Ground-state energy of soft matter in the plane with the contact repulsion max(0, 1 − r/1.9)³

Identical classical particles lie in the plane at mean density 1, with the pair energy v(r) = max(0, 1 − r/1.9)³. They may coincide. Bound e₀, the infimum of the energy per particle e over all periodic configurations, with any cell and any number of particles in it.

Bounds are rounded outwards (lower ones down, upper ones up). Unless stated otherwise, gaps come from the printed bounds, and shares of the gap are rounded so that they add up.

Poisson summation gives, for any smooth and rapidly falling radial h,
e = [ĥ(0) − h(0)]/2 + ½ Σ n (v − h)(r) + ½ Σ m ĥ(k),
where n is the mean number of partners at distance r, m ≥ 0 is the Bragg intensity at |k| > 0 (1 for each reciprocal vector of a lattice), and transforms use exp(−2πik·x). The first term is Cohn and Kumar's bound if h ≤ v and ĥ ≥ 0. Numerically v̂(0) = 1.134, and v̂ stays above −10⁻⁵ up to k = 4.

The best trial crystal from a wider scan, and four of its rivals, with each pair on a site costing v(0) = 1. Both v and e use the unrounded r, and e covers all shells, with the tail bounded.
crystal | per site | first three r (n) on other sites | v(r) | e, at most
centred rectangular (b/a = 1.4) | 1 | 1.028 (4), 1.195 (2), 1.673 (2) | 0.0966, 0.0510, 0.00170 | 0.24596
square | 1 | 1 (4), 1.414 (4), 2 (4) | 0.106, 0.0167, 0 | 0.24600
triangular | 1 | 1.075 (6), 1.861 (6), 2.149 (6) | 0.0820, 8.51×10⁻⁶, 0 | 0.24601
triangular | 2 | 1.52 (12), 2.632 (12), 3.039 (12) | 0.00802, 0, 0 | 0.549
square | 2 | 1.414 (8), 2 (8), 2.828 (8) | 0.0167, 0, 0 | 0.567

A certificate of degree 3. With x = 0.5πr² and y = πk²/0.5, the transform takes x, x², x³ times e⁻ˣ to 1 − y, 2 − 4y + y², 6 − 18y + 9y² − y³ times 0.5^(−1) e⁻ʸ. So
h = (0.494 + 0.0398x − 0.013x² − 0.00349x³) e⁻ˣ has
ĥ = 0.5^(−1) (0.48686 + 0.07502y − 0.04441y² + 0.00349y³) e⁻ʸ.
Interval arithmetic proves h ≤ v and ĥ ≥ 0. It's nearly tight at r = 1.02 (v = 0.09935, h = 0.09932), r = 1.56 (v = 0.005730, h = 0.005713) and k = 1.12 (ĥ = 2.1×10⁻⁵). With ĥ(0) = 0.97372 it gives e₀ ≥ 0.2398.

Higher degrees, verified in the same way, with the best of five widths. Gaps are relative to the upper bound. The shells (uncertified) are the first with a weight over 0.001 in the relaxed optimum, the cheapest n, m ≥ 0 that obey Poisson's formula to that degree. No configuration need have them.
degree | x/πr² | r (n) | k (m) | lower bound | gap | seconds (for that width)
3 | 0.5 | 1.017 (4.43), 1.565 (6.3) | 1.119 (12) | 0.24012 | 2.4% | 0.03
7 | 1 | 1.036 (5.05), 1.653 (5.68) | 0.99 (3.35), 1.297 (3.97) | 0.24361 | 0.96% | 0.05
15 | 0.8 | 1.028 (4.83), 1.448 (1.3), 1.684 (3.92) | 0.968 (2.76), 1.249 (4.2) | 0.24472 | 0.50% | 0.09
27 | 0.8 | 1.032 (4.92), 1.5 (1.57), 1.685 (3.34) | 0.97 (2.77), 1.245 (4.17) | 0.24476 | 0.49% | 0.1
41 | 1 | 1.032 (4.94), 1.529 (2.07), 1.7 (2.8) | 0.97 (2.77), 1.246 (4.17) | 0.24477 | 0.48% | 0.3
So 0.24477 ≤ e₀ ≤ 0.24596.

The gap, from unrounded values, shell by shell in the best trial state:
shell | n or m | share of gap
r = 1.028 | 4 | 0.1%
r = 1.195 | 2 | 4.7%
r = 1.673 | 2 | under 0.1%
k = 1.028 | 4 | 16.9%
k = 1.195 | 2 | 3.1%
k = 1.673 | 2 | 57.3%
Farther shells supply 17.9%.

The last h also proves e₀ ≥ 0.488386ρ − 0.243616 at every density ρ.